# A lower bound on the energy of every unrestricted Hartree–Fock determinant with a given spin projection: one C–H σ bond and one lone pair of dioxirane

Dioxirane (CH₂O₂, SMILES C1OO1, with its heavy atoms numbered from the left). Bond lengths in Å: C–H5 1.09. We keep 4 electrons in 3 localized RHF/6-31G* orbitals, and freeze the other 20. Filled in the mean field: 1 = σ(C–H5), 2 = p(O3). Empty: 3 = σ*(C–H5).

H = Σ h_pq E_pq + ½ Σ (pq|rs) (E_pq E_rs − δ_qr E_ps), where E_pq = a†_p↑ a_q↑ + a†_p↓ a_q↓. It is defined by these rounded integrals, in units of 10 millihartree, with h_pq = h_qp and (pq|rs) = (qp|rs) = (rs|pq). Any others are zero.
h11 = −204, h22 = −193, h33 = −112, h12 = 6, h13 = −10, h23 = −1
(11|11) = 72, (11|22) = 29, (11|33) = 65, (22|22) = 79, (22|33) = 29, (33|33) = 64
(13|13) = 16, (23|23) = 1
(11|12) = 1, (11|13) = 1, (11|23) = −2, (22|12) = −1, (22|13) = 4, (22|23) = 5, (33|12) = 1, (33|23) = −2
(12|13) = −1, (13|23) = 1

Proved bounds are rounded outwards, and the gaps between them come from the printed numbers. Means, estimates and other approximate numbers below are rounded one at a time, so a list of them can miss its exact total in the last digit, and one that shows as zero may just be small.

Let E be the lowest energy of any single determinant with two up and two down electrons, whose orbitals are real combinations of these and may differ between the spins. A self-consistent field calculation finds only a stationary point. The aim is to prove how far below it the global minimum can be.

## The energy as a quadratic polynomial

A determinant is described by a density matrix γ for each spin, which is symmetric, has γ² = γ, and has the number of electrons as its trace. The mean-field determinant |220⟩ has the energy −527. If δ↑ and δ↓ are the changes in γ from it, and δ is their sum, the energy changes by exactly
Σ_σ tr F_σ δ_σ + ½ Σ (pq|rs) δ_pq δ_rs − ½ Σ_σ Σ (pr|qs) δ_σpq δ_σrs.
Its Fock matrix F_σpq = h_pq + Σ (pq|rs)(γ↑ + γ↓)_rs − Σ (pr|qs) γ_σrs is
for both spins: F11 = −74, F22 = −56, F33 = 59, F12 = 6, F13 = −1, F23 = 1
The exchange term makes this polynomial non-convex. But we may add Σ_σ tr Λ_σ (γ_σ² − γ_σ) for any symmetric matrices Λ, as that is zero for every determinant. It adds tr Λ δ² to the quadratic part. If that makes it positive definite, completing the square gives a lower bound. We settle for the first such bound that comes within 2 millihartree of our upper bound, if one does.

## The natural multipliers

To cancel the linear terms among the filled orbitals and among the empty ones, take Λ = γ (μ − F) γ + (1 − γ)(F − μ)(1 − γ), where μ is free because the trace of δ_σ is zero. That leaves only the elements of F between filled and empty orbitals, which vanish at a stationary point. Choose μ to make the quadratic part as positive as possible:
for both spins, μ = 13: Λ11 = 87, Λ22 = 69, Λ33 = 46, Λ12 = −6

Two kinds of change are most likely to make the quadratic part negative, because they move the two spins oppositely and so cost no Coulomb energy. Let Δ = F_aa − F_ii, averaged over the spins that move. Rotating a filled orbital i towards an empty one a, with δ↑_ia = −δ↓_ia = x, gives 2x² (Δ − (ii|aa) − (ia|ia)). Moving occupation, with δ↑_aa = −δ↑_ii = −δ↓_aa = δ↓_ii = x, gives 2x² (Δ − ½ (ii|ii) − ½ (aa|aa) + (ia|ia)).

| i → a | Δ | bracket for rotating | bracket for moving occupation |
| --- | --- | --- | --- |
| 1 → 3 | 133 | 52 | 81 |
| 2 → 3 | 115 | 85 | 44.5 |

An exact Cholesky factorization shows that the quadratic part is positive definite on traceless δ↑ and δ↓. Its lowest eigenvalue, for tr δ↑² + tr δ↓² = 1, is about 21. Completing the square on the linear terms that remain puts the polynomial's minimum at most 0.04 below −527, so E ≥ −527.04.

Going downhill numerically from 40 random starts gets only about 0.038 below the mean field, so we keep the mean-field determinant.

## What correlation adds

Let E′ be the lowest energy of any state of 4 electrons.

H is small enough to diagonalize numerically, so we use the ground state and its energy to choose a short trial state, allowing up to six configurations and 20 determinants in all. For an upper bound, mix these configurations, where |220⟩ means a†_1↑ a†_1↓ a†_2↑ a†_2↓ acting on the vacuum, and so on:
φ1 = |220⟩
φ2 = |022⟩
The determinant |220⟩ has the energy −2·204 − 2·193 + 72 + 79 + 4·29 = −527. By the Slater–Condon rules, the lower triangle of ⟨φi|H + 527|φj⟩ is
φ1: 0
φ2: 16, 174
Take ψ′ = 10 φ1 − φ2. Then ⟨ψ′|H + 527|ψ′⟩ = −146 and ⟨ψ′|ψ′⟩ = 101, so E′ ≤ −527 − 146/101 ≤ −528.44.

So no such determinant comes within 1.4 of the true energy.

## Result

So −527.04 ≤ E ≤ −527.00 is proved for this Hamiltonian. No such determinant is more than 0.04 below the mean-field one.

# The same method for one C–H σ bond and one lone pair of dioxirane with its C–H5 bond stretched to 1.60 Å

Dioxirane (CH₂O₂, SMILES C1OO1, with its heavy atoms numbered from the left), with its C–H5 bond stretched from 1.09 to 1.60 Å. We keep 4 electrons in 3 localized RHF/6-31G* orbitals, and freeze the other 20. Filled in the mean field: 1 = σ(C–H5), 2 = p(O3). Empty: 3 = σ*(C–H5).

H = Σ h_pq E_pq + ½ Σ (pq|rs) (E_pq E_rs − δ_qr E_ps), where E_pq = a†_p↑ a_q↑ + a†_p↓ a_q↓. It is defined by these rounded integrals, in units of 10 millihartree, with h_pq = h_qp and (pq|rs) = (qp|rs) = (rs|pq). Any others are zero.
h11 = −163, h22 = −189, h33 = −124, h12 = 7, h13 = −13, h23 = −3
(11|11) = 55, (11|22) = 26, (11|33) = 54, (22|22) = 79, (22|33) = 28, (33|33) = 56
(13|13) = 16, (23|23) = 1
(11|13) = 1, (11|23) = −3, (22|12) = −1, (22|13) = 6, (22|23) = 7, (33|23) = −3
(12|13) = −2, (13|23) = 1

Let E be the lowest energy of any single determinant with two up and two down electrons, whose orbitals are real combinations of these and may differ between the spins.

## The energy as a quadratic polynomial

The mean-field determinant |220⟩ has the energy −466.
Its Fock matrix F_σpq = h_pq + Σ (pq|rs)(γ↑ + γ↓)_rs − Σ (pr|qs) γ_σrs is
for both spins: F11 = −56, F22 = −58, F33 = 23, F12 = 6

## The natural multipliers

Choose μ to make the quadratic part as positive as possible:
for both spins, μ = −3: Λ11 = 53, Λ22 = 55, Λ33 = 26, Λ12 = −6

| i → a | Δ | bracket for rotating | bracket for moving occupation |
| --- | --- | --- | --- |
| 1 → 3 | 79 | 9 | 39.5 |
| 2 → 3 | 81 | 52 | 14.5 |

An exact Cholesky factorization shows that the quadratic part is positive definite on traceless δ↑ and δ↓. Its lowest eigenvalue, for tr δ↑² + tr δ↓² = 1, is about 3.7. There is no linear term, so E ≥ −466.00.

## What correlation adds

Let E′ be the lowest energy of any state of 4 electrons.

H is small enough to diagonalize numerically, so we use the ground state and its energy to choose a short trial state, allowing up to six configurations and 20 determinants in all. For an upper bound, mix these configurations, where |220⟩ means a†_1↑ a†_1↓ a†_2↑ a†_2↓ acting on the vacuum, and so on:
φ1 = |220⟩
φ2 = |022⟩
The determinant |220⟩ has the energy −2·163 − 2·189 + 55 + 79 + 4·26 = −466. By the Slater–Condon rules, the lower triangle of ⟨φi|H + 466|φj⟩ is
φ1: 0
φ2: 16, 85
Take ψ′ = 10 φ1 − 2 φ2. Then ⟨ψ′|H + 466|ψ′⟩ = −300 and ⟨ψ′|ψ′⟩ = 104, so E′ ≤ −466 − 300/104 ≤ −468.88.

So no such determinant comes within 2.88 of the true energy.

## Result

So it is proved that E = −466 exactly: the mean-field determinant is the global minimum.

# The same method for one C–H σ bond and one lone pair of dioxirane with its C–H5 bond stretched to 2.25 Å

Dioxirane (CH₂O₂, SMILES C1OO1, with its heavy atoms numbered from the left), with its C–H5 bond stretched from 1.09 to 2.25 Å. We keep 4 electrons in 3 localized RHF/6-31G* orbitals, and freeze the other 20. Filled in the mean field: 1 = σ(C–H5), 2 = p(O3). Empty: 3 = σ*(C–H5).

H = Σ h_pq E_pq + ½ Σ (pq|rs) (E_pq E_rs − δ_qr E_ps), where E_pq = a†_p↑ a_q↑ + a†_p↓ a_q↓. It is defined by these rounded integrals, in units of 10 millihartree, with h_pq = h_qp and (pq|rs) = (qp|rs) = (rs|pq). Any others are zero.
h11 = −134, h22 = −185, h33 = −121, h12 = 8, h13 = −15, h23 = −5
(11|11) = 44, (11|22) = 24, (11|33) = 45, (22|22) = 78, (22|33) = 28, (33|33) = 48
(13|13) = 17, (23|23) = 2
(11|23) = −3, (22|12) = −1, (22|13) = 7, (22|23) = 8, (33|13) = 1, (33|23) = −3
(12|13) = −2, (13|23) = 1

Let E be the lowest energy of any single determinant with two up and two down electrons, whose orbitals are real combinations of these and may differ between the spins.

## The energy as a quadratic polynomial

The mean-field determinant |220⟩ has the energy −420.
Its Fock matrix F_σpq = h_pq + Σ (pq|rs)(γ↑ + γ↓)_rs − Σ (pr|qs) γ_σrs is
for both spins: F11 = −42, F22 = −59, F33 = 6, F12 = 7, F13 = −1, F23 = −1

## The natural multipliers

Choose μ to make the quadratic part as positive as possible:
for both spins, μ = 20: Λ11 = 62, Λ22 = 79, Λ33 = −14, Λ12 = −7

| i → a | Δ | bracket for rotating | bracket for moving occupation |
| --- | --- | --- | --- |
| 1 → 3 | 48 | −14 | 19 |
| 2 → 3 | 65 | 35 | 4 |

Here the quadratic part isn't positive. Its lowest eigenvalue, for tr δ↑² + tr δ↓² = 1, is about −7.7. For example, with the nonzero elements
δ↑11 = 1, δ↑22 = 1, δ↑33 = −2, δ↓11 = −1, δ↓22 = −1, δ↓33 = 2
it is −68. Either there is a lower determinant, or these multipliers are too weak to show that there isn't.

## A lower determinant

Going downhill numerically from 40 random starts, and keeping the lowest result, leads to these orbitals, as unnormalized combinations of orbitals 1 to 3:
for spin up: (1, 0, −0.5) and (0, 1, −0.06)
for spin down: (1, 0, 0.55) and (0, 1, 0.12)
Its occupations are about (1.57, 1.99, 0.44), and its mean of S² is about 0.69. Evaluating its energy exactly gives E ≤ −423.44, which is about 3.44 below the mean field.

Its Fock matrix, which the working uses unrounded, has these elements, apart from any that round to zero:
for spin up: F11 = −36.4, F22 = −56.3, F33 = 1.6, F12 = 5.6, F13 = 24.8, F23 = 1.3
for spin down: F11 = −35.2, F22 = −58.1, F33 = −0.5, F12 = 9.3, F13 = −26.1, F23 = −3.4

With the same rule for Λ about this determinant, the best choice is μ = −15 for spin up and μ = −17 for spin down.

The quadratic part's lowest eigenvalue is then about −0.085, which isn't enough.

## Using the limits on the occupations

So far nothing says directly that each occupation lies between 0 and 1. The term (pp|pp) δ↑_pp δ↓_pp can then be negative even for a filled or an empty orbital, by taking one spin's occupation outside that range. But γ↑_pp γ↓_pp and (1 − γ↑_pp)(1 − γ↓_pp) are nonnegative, so we may subtract multiples of them, which cancels part of that term. Tuning for the most positive quadratic part, with a penalty on large multiples, finds no product of occupations worth subtracting here.

## Tuning all the multipliers

Large enough multipliers always make the quadratic part positive, but they leave a linear term, and completing the square then costs something. Tuning all the multipliers numerically for the best bound, with a safety margin so that the quadratic part stays positive when they are rounded, gives
for spin up: Λ11 = 35.2, Λ22 = 41.1, Λ33 = 29.7, Λ12 = −7.9, Λ13 = −1.8, Λ23 = 1.4
for spin down: Λ11 = 32.8, Λ22 = 40.3, Λ33 = 30.9, Λ12 = −6.1, Λ13 = −0.6, Λ23 = −2.2
and, in place of any earlier ones, the nonnegative products to subtract are 1.5(1 − γ↑22)(1 − γ↓22).

An exact Cholesky factorization shows that the quadratic part is positive definite on traceless δ↑ and δ↓. Its lowest eigenvalue, for tr δ↑² + tr δ↓² = 1, is about 0.19. Completing the square on the linear terms that remain puts the polynomial's minimum at most 0.28 below −423.44, so E ≥ −423.72.

## What correlation adds

Let E′ be the lowest energy of any state of 4 electrons.

H is small enough to diagonalize numerically, so we use the ground state and its energy to choose a short trial state, allowing up to six configurations and 20 determinants in all. For an upper bound, mix these configurations, where |↑↓2⟩ means a†_1↑ a†_2↓ a†_3↑ a†_3↓ acting on the vacuum, and so on:
φ1 = |220⟩
φ2 = |022⟩
φ3 = |↑↓2⟩ − |↓↑2⟩
The determinant |220⟩ has the energy −2·134 − 2·185 + 44 + 78 + 4·24 = −420. By the Slater–Condon rules, the lower triangle of ⟨φi|H + 420|φj⟩ is
φ1: 0
φ2: 17, 42
φ3: −2, 12, 116
Take ψ′ = 20 φ1 − 7 φ2 + φ3. Then ⟨ψ′|H + 420|ψ′⟩ = −2834 and ⟨ψ′|ψ′⟩ = 451, so E′ ≤ −420 − 2834/451 ≤ −426.28.

So no such determinant comes within 2.56 of the true energy.

## Result

So −423.72 ≤ E ≤ −423.44 is proved for this Hamiltonian. No such determinant is more than 0.28 below the one that was found.

# The same method for one C–S σ bond and one lone pair of the molecule CH₄S₂ (SMILES SCS)

The molecule CH₄S₂ (SMILES SCS, with its heavy atoms numbered from the left). Bond lengths in Å: S1–C 1.82. We keep 4 electrons in 3 delocalized RHF/def2-SVP orbitals, named by their main parts, and freeze the other 38. Filled in the mean field: 1 = σ(S1–C) + sp(S1), 2 = σ(S1–C) − sp(S1). Empty: 3 = σ*(S1–C).

H = Σ h_pq E_pq + ½ Σ (pq|rs) (E_pq E_rs − δ_qr E_ps), where E_pq = a†_p↑ a_q↑ + a†_p↓ a_q↓. It is defined by these rounded integrals, in units of 10 millihartree, with h_pq = h_qp and (pq|rs) = (qp|rs) = (rs|pq). Any others are zero.
h11 = −218, h22 = −179, h33 = −129, h12 = −1, h13 = −14, h23 = −1
(11|11) = 54, (11|22) = 45, (11|33) = 47, (22|22) = 46, (22|33) = 42, (33|33) = 50
(12|12) = 11, (13|13) = 8, (23|23) = 9
(11|12) = 3, (11|13) = 6, (11|23) = −2, (22|12) = −2, (22|13) = 1, (22|23) = 2, (33|12) = 7, (33|13) = −1, (33|23) = −6
(12|13) = −3, (12|23) = −7, (13|23) = 4

Let E be the lowest energy of any single determinant with two up and two down electrons, whose orbitals are real combinations of these and may differ between the spins.

## The energy as a quadratic polynomial

The mean-field determinant |220⟩ has the energy −536.
Its Fock matrix F_σpq = h_pq + Σ (pq|rs)(γ↑ + γ↓)_rs − Σ (pr|qs) γ_σrs is
for both spins: F11 = −85, F22 = −54, F33 = 32, F13 = 1

## The natural multipliers

Choose μ to make the quadratic part as positive as possible:
for both spins, μ = −4: Λ11 = 81, Λ22 = 50, Λ33 = 36

| i → a | Δ | bracket for rotating | bracket for moving occupation |
| --- | --- | --- | --- |
| 1 → 3 | 117 | 62 | 73 |
| 2 → 3 | 86 | 35 | 47 |

An exact Cholesky factorization shows that the quadratic part is positive definite on traceless δ↑ and δ↓. Its lowest eigenvalue, for tr δ↑² + tr δ↓² = 1, is about 14. Completing the square on the linear terms that remain puts the polynomial's minimum at most 0.03 below −536, so E ≥ −536.03.

Going downhill numerically from 40 random starts gets only about 0.021 below the mean field, so we keep the mean-field determinant.

## What correlation adds

Let E′ be the lowest energy of any state of 4 electrons.

H is small enough to diagonalize numerically, so we use the ground state and its energy to choose a short trial state, allowing up to six configurations and 20 determinants in all. For an upper bound, mix these configurations, where |↑↓2⟩ means a†_1↑ a†_2↓ a†_3↑ a†_3↓ acting on the vacuum, and so on:
φ1 = |220⟩
φ2 = |202⟩
φ3 = |↑↓2⟩ − |↓↑2⟩
φ4 = |022⟩
The determinant |220⟩ has the energy −2·218 − 2·179 + 54 + 46 + 4·45 − 2·11 = −536. By the Slater–Condon rules, the lower triangle of ⟨φi|H + 536|φj⟩ is
φ1: 0
φ2: 9, 118
φ3: −8, 24, 296
φ4: 8, 11, 14, 166
Take ψ′ = 50 φ1 − 4 φ2 + 2 φ3 − 2 φ4. Then ⟨ψ′|H + 536|ψ′⟩ = −3384 and ⟨ψ′|ψ′⟩ = 2528, so E′ ≤ −536 − 3384/2528 ≤ −537.33.

So no such determinant comes within 1.3 of the true energy.

## Result

So −536.03 ≤ E ≤ −536.00 is proved for this Hamiltonian. No such determinant is more than 0.03 below the mean-field one.

# The same method for the π electrons of nitric acid with its N–O1–H angle at 80°

Nitric acid (HNO₃, SMILES O[N+](=O)[O-], with its heavy atoms numbered from the left), with its N–O1–H angle set to 80°. Bond lengths in Å: N–O3 1.18; N–O4 1.17. We keep 6 electrons in 4 delocalized RHF/6-31G* orbitals, named by their main parts, and freeze the other 26. Filled in the mean field: 1 = p(O1) + p(N) + p(O3) + p(O4), 2 = p(O1) − p(O3), 3 = p(O3) − p(O4). Empty: 4 = p(N) − p(O3) − p(O4).

H = Σ h_pq E_pq + ½ Σ (pq|rs) (E_pq E_rs − δ_qr E_ps), where E_pq = a†_p↑ a_q↑ + a†_p↓ a_q↓. It is defined by these rounded integrals, in millihartree, with h_pq = h_qp and (pq|rs) = (qp|rs) = (rs|pq). Any others are zero.
h11 = −2683, h22 = −2403, h33 = −2271, h44 = −2193, h12 = 3, h13 = −1, h14 = −181, h23 = 1, h24 = 48, h34 = 22
(11|11) = 477, (11|22) = 378, (11|33) = 418, (11|44) = 498, (22|22) = 617, (22|33) = 289, (22|44) = 347, (33|33) = 506, (33|44) = 461, (44|44) = 549
(12|12) = 90, (13|13) = 113, (14|14) = 117, (23|23) = 46, (24|24) = 43, (34|34) = 131
(11|12) = −34, (11|13) = −2, (11|14) = 77, (11|23) = −4, (11|24) = −7, (11|34) = −9, (22|12) = 129, (22|13) = 12, (22|14) = 8, (22|23) = 13, (22|24) = −82, (22|34) = −14, (33|12) = −84, (33|13) = −5, (33|14) = −37, (33|23) = −10, (33|24) = 59, (33|34) = 9, (44|12) = −62, (44|13) = −17, (44|14) = 79, (44|23) = 1, (44|24) = 10, (44|34) = 7
(12|13) = −3, (12|14) = −3, (12|23) = 16, (12|24) = −50, (12|34) = 4, (13|14) = −5, (13|23) = −70, (13|24) = 4, (13|34) = −114, (14|23) = 3, (14|24) = −35, (14|34) = −10, (23|24) = −10, (23|34) = 73, (24|34) = 1

Let E be the lowest energy of any single determinant with three up and three down electrons, whose orbitals are real combinations of these and may differ between the spins.

## The energy as a quadratic polynomial

The mean-field determinant |2220⟩ has the energy −9272.
Its Fock matrix F_σpq = h_pq + Σ (pq|rs)(γ↑ + γ↓)_rs − Σ (pr|qs) γ_σrs is
for both spins: F11 = −817, F22 = −588, F33 = −510, F44 = 128, F14 = 2, F23 = −1

## The natural multipliers

Choose μ to make the quadratic part as positive as possible:
for both spins, μ = −22: Λ11 = 795, Λ22 = 566, Λ33 = 488, Λ44 = 150, Λ23 = 1

| i → a | Δ | bracket for rotating | bracket for moving occupation |
| --- | --- | --- | --- |
| 1 → 4 | 945 | 330 | 549 |
| 2 → 4 | 716 | 326 | 176 |
| 3 → 4 | 638 | 46 | 241.5 |

Here the quadratic part isn't positive. Its lowest eigenvalue, for tr δ↑² + tr δ↓² = 1, is about −12. For example, with the nonzero elements
δ↑11 = 1, δ↑22 = 2, δ↑33 = 2, δ↑44 = −5, δ↑14 = −2, δ↑34 = −1, δ↓11 = −1, δ↓22 = −2, δ↓33 = −2, δ↓44 = 5, δ↓14 = 2, δ↓34 = 1
it is −90. Either there is a lower determinant, or these multipliers are too weak to show that there isn't.

Going downhill numerically from 40 random starts finds nothing that is even a millihartree lower.

## Using the limits on the occupations

Tuning for the most positive quadratic part, with a penalty on large multiples, and then rounding, subtract
155 γ↑44 γ↓44

With the same rule for Λ about this determinant, the best choice is μ = 86 for both spins.

The quadratic part's lowest eigenvalue is then about −3.7, which isn't enough.

## Tuning all the multipliers

Tuning all the multipliers numerically for the best bound, with a safety margin so that the quadratic part stays positive when they are rounded, gives
for both spins: Λ11 = 898, Λ22 = 667, Λ33 = 596, Λ44 = 45, Λ13 = −1, Λ23 = 1, Λ24 = 23
and, in place of any earlier ones, the nonnegative products to subtract are 414(1 − γ↑22)(1 − γ↓22) + 203(1 − γ↑33)(1 − γ↓33) + 71 γ↑44 γ↓44.

An exact Cholesky factorization shows that the quadratic part is positive definite on traceless δ↑ and δ↓. Its lowest eigenvalue, for tr δ↑² + tr δ↓² = 1, is about 0.59. Completing the square on the linear terms that remain puts the polynomial's minimum at most 0.2 below −9272, so E ≥ −9272.2.

## What correlation adds

Let E′ be the lowest energy of any state of 6 electrons.

H is small enough to diagonalize numerically, so we use the ground state and its energy to choose a short trial state, allowing up to six configurations and 20 determinants in all. For an upper bound, mix these configurations, where |↑↓22⟩ means a†_1↑ a†_2↓ a†_3↑ a†_3↓ a†_4↑ a†_4↓ acting on the vacuum, and so on:
φ1 = |2220⟩
φ2 = |2202⟩
φ3 = |0222⟩
φ4 = |↑↓22⟩ − |↓↑22⟩
The determinant |2220⟩ has the energy −2·2683 − 2·2403 − 2·2271 + 477 + 617 + 506 + 4·378 + 4·418 + 4·289 − 2·90 − 2·113 − 2·46 = −9272. By the Slater–Condon rules, the lower triangle of ⟨φi|H + 9272|φj⟩ is
φ1: 0
φ2: 131, 749
φ3: 117, 113, 1158
φ4: 70, 140, −110, 2296
Take ψ′ = 50 φ1 − 8 φ2 − 4 φ3 − φ4. Then ⟨ψ′|H + 9272|ψ′⟩ = −81248 and ⟨ψ′|ψ′⟩ = 2582, so E′ ≤ −9272 − 81248/2582 ≤ −9303.4.

So no such determinant comes within 31.2 of the true energy.

## Result

So −9272.2 ≤ E ≤ −9272.0 is proved for this Hamiltonian. No such determinant is more than 0.2 below the mean-field one.

# The same method for one empty orbital and four lone pairs of MgSe at 3.65 Å

MgSe, with its nuclei 3.65 Å apart along z. We keep 8 electrons in 5 localized RHF/def2-SVP orbitals, and freeze the other 38. Filled in the mean field: 1 = s(Se), 2 = px(Se), 3 = py(Se), 4 = s(Mg). Empty: 5 = pz(Se).

H = Σ h_pq E_pq + ½ Σ (pq|rs) (E_pq E_rs − δ_qr E_ps), where E_pq = a†_p↑ a_q↑ + a†_p↓ a_q↓. It is defined by these rounded integrals, in millihartree, with h_pq = h_qp and (pq|rs) = (qp|rs) = (rs|pq). Any others are zero.
h11 = −3138, h22 = −2560, h33 = −2560, h44 = −1556, h55 = −2469, h14 = −70, h15 = 55, h45 = 380
(11|11) = 480, (11|22) = 426, (11|33) = 426, (11|44) = 175, (11|55) = 408, (22|22) = 420, (22|33) = 372, (22|44) = 169, (22|55) = 356, (33|33) = 420, (33|44) = 169, (33|55) = 356, (44|44) = 265, (44|55) = 192, (55|55) = 385
(12|12) = 93, (13|13) = 93, (14|14) = 9, (15|15) = 86, (23|23) = 24, (24|24) = 3, (25|25) = 22, (34|34) = 3, (35|35) = 22, (45|45) = 39
(11|14) = 5, (11|15) = 1, (11|45) = −85, (22|14) = 6, (22|15) = −3, (22|45) = −70, (33|14) = 6, (33|15) = −3, (33|45) = −70, (44|14) = 6, (44|15) = −25, (44|45) = 27, (55|14) = 7, (55|15) = −3, (55|45) = −71
(12|24) = 3, (12|25) = −2, (13|34) = 3, (13|35) = −2, (14|15) = −27, (14|45) = −3, (15|45) = −1, (24|25) = −8, (34|35) = −8

Let E be the lowest energy of any single determinant with four up and four down electrons, whose orbitals are real combinations of these and may differ between the spins.

## The energy as a quadratic polynomial

The mean-field determinant |22220⟩ has the energy −11545.
Its Fock matrix F_σpq = h_pq + Σ (pq|rs)(γ↑ + γ↓)_rs − Σ (pr|qs) γ_σrs is
for both spins: F11 = −799, F22 = −326, F33 = −326, F44 = −280, F55 = −14, F14 = −41, F15 = 1

## The natural multipliers

Choose μ to make the quadratic part as positive as possible:
for both spins, μ = −175: Λ11 = 624, Λ22 = 151, Λ33 = 151, Λ44 = 105, Λ55 = 161, Λ14 = 41

| i → a | Δ | bracket for rotating | bracket for moving occupation |
| --- | --- | --- | --- |
| 1 → 5 | 785 | 291 | 438.5 |
| 2 → 5 | 312 | −66 | −68.5 |
| 3 → 5 | 312 | −66 | −68.5 |
| 4 → 5 | 266 | 35 | −20 |

Here the quadratic part isn't positive. Its lowest eigenvalue, for tr δ↑² + tr δ↓² = 1, is about −50. For example, with the nonzero elements
δ↑22 = 1, δ↑33 = 1, δ↑44 = 1, δ↑55 = −3, δ↑45 = 1, δ↓22 = −1, δ↓33 = −1, δ↓44 = −1, δ↓55 = 3, δ↓45 = −1
it is −1246. Either there is a lower determinant, or these multipliers are too weak to show that there isn't.

## A lower determinant

Going downhill numerically from 40 random starts, and keeping the lowest result, leads to these orbitals, as unnormalized combinations of orbitals 1 to 5:
for spin up: (1, 0, 0, 0, 0), (0, 1, 0, 0, 0.72), (0, 0, 1, 0, 0.25) and (0, 0, 0, 1, 0.04)
for spin down: (1, 0, 0, 0, 0), (0, 1, 0, 0, −0.72), (0, 0, 1, 0, −0.25) and (0, 0, 0, 1, 0.04)
Its occupations are about (2.00, 1.34, 1.92, 2.00, 0.74), and its mean of S² is about 0.93. Evaluating its energy exactly gives E ≤ −11569.3, which is about 24.3 below the mean field.

Its Fock matrix, which the working uses unrounded, has these elements, apart from any that round to zero:
for spin up: F11 = −816, F22 = −245, F33 = −331, F44 = −275, F55 = −130, F12 = 2, F13 = 1, F14 = −38, F15 = 1, F23 = 34, F24 = 39, F25 = −173, F34 = 13, F35 = −60, F45 = 20
for spin down: F11 = −816, F22 = −245, F33 = −331, F44 = −275, F55 = −130, F12 = −2, F13 = −1, F14 = −38, F15 = 1, F23 = 34, F24 = −39, F25 = 173, F34 = −13, F35 = 60, F45 = 20

With the same rule for Λ about this determinant, the best choice is μ = −128 for spin up and μ = −128 for spin down.

The quadratic part's lowest eigenvalue is then about −36, which isn't enough.

## Using the limits on the occupations

Tuning for the most positive quadratic part, with a penalty on large multiples, and then rounding, subtract
161(1 − γ↑44)(1 − γ↓44) + 48 γ↑55 γ↓55

With the same rule for Λ about this determinant, the best choice is μ = −155 for spin up and μ = −155 for spin down.

The quadratic part's lowest eigenvalue is then about −16, which isn't enough.

## Tuning all the multipliers

Tuning all the multipliers numerically for the best bound, with a safety margin so that the quadratic part stays positive when they are rounded, gives
for spin up: Λ11 = 650, Λ22 = 200, Λ33 = 200, Λ44 = 112, Λ55 = 185, Λ12 = −1, Λ13 = −1, Λ14 = 38, Λ15 = −3, Λ24 = 4, Λ25 = −3, Λ34 = 1, Λ35 = −1, Λ45 = −55
for spin down: Λ11 = 650, Λ22 = 200, Λ33 = 200, Λ44 = 112, Λ55 = 185, Λ12 = 1, Λ13 = 1, Λ14 = 38, Λ15 = −3, Λ24 = −4, Λ25 = 3, Λ34 = −1, Λ35 = 1, Λ45 = −55
and, in place of any earlier ones, the nonnegative products to subtract are 3(1 − γ↑22)(1 − γ↓22) + 3(1 − γ↑33)(1 − γ↓33) + 424(1 − γ↑44)(1 − γ↓44).

An exact Cholesky factorization shows that the quadratic part is positive definite on traceless δ↑ and δ↓. Its lowest eigenvalue, for tr δ↑² + tr δ↓² = 1, is about 1.3. Completing the square on the linear terms that remain puts the polynomial's minimum at most 14.5 below −11569.3, so E ≥ −11583.8.

That leaves room for a lower determinant, so we try 260 more random starts, but they do no better than the first 40.

## What correlation adds

Let E′ be the lowest energy of any state of 8 electrons.

H is small enough to diagonalize numerically, so we use the ground state and its energy to choose a short trial state, allowing up to six configurations and 20 determinants in all. For an upper bound, mix these configurations, where |2↑22↑⟩ means a†_1↑ a†_1↓ a†_2↑ a†_3↑ a†_3↓ a†_4↑ a†_4↓ a†_5↑ acting on the vacuum, and so on:
φ1 = |2↑22↑⟩
φ2 = |2↑2↑2⟩
The determinant |2↑22↑⟩ has the energy −2·3138 − 2560 − 2·2560 − 2·1556 − 2469 + 480 + 420 + 265 + 2·426 + 4·426 + 4·175 + 2·408 + 2·372 + 2·169 + 356 + 4·169 + 2·356 + 2·192 − 93 − 2·93 − 2·9 − 86 − 24 − 3 − 22 − 2·3 − 22 − 39 = −11589. By the Slater–Condon rules, the lower triangle of ⟨φi|H + 11589|φj⟩ is
φ1: 0
φ2: 9, 138
Take ψ′ = 20 φ1 − φ2. Then ⟨ψ′|H + 11589|ψ′⟩ = −222 and ⟨ψ′|ψ′⟩ = 401, so E′ ≤ −11589 − 222/401 ≤ −11589.5.

So no such determinant comes within 5.7 of the true energy.

## Result

So −11583.8 ≤ E ≤ −11569.3 is proved for this Hamiltonian. No such determinant is more than 14.5 below the one that was found.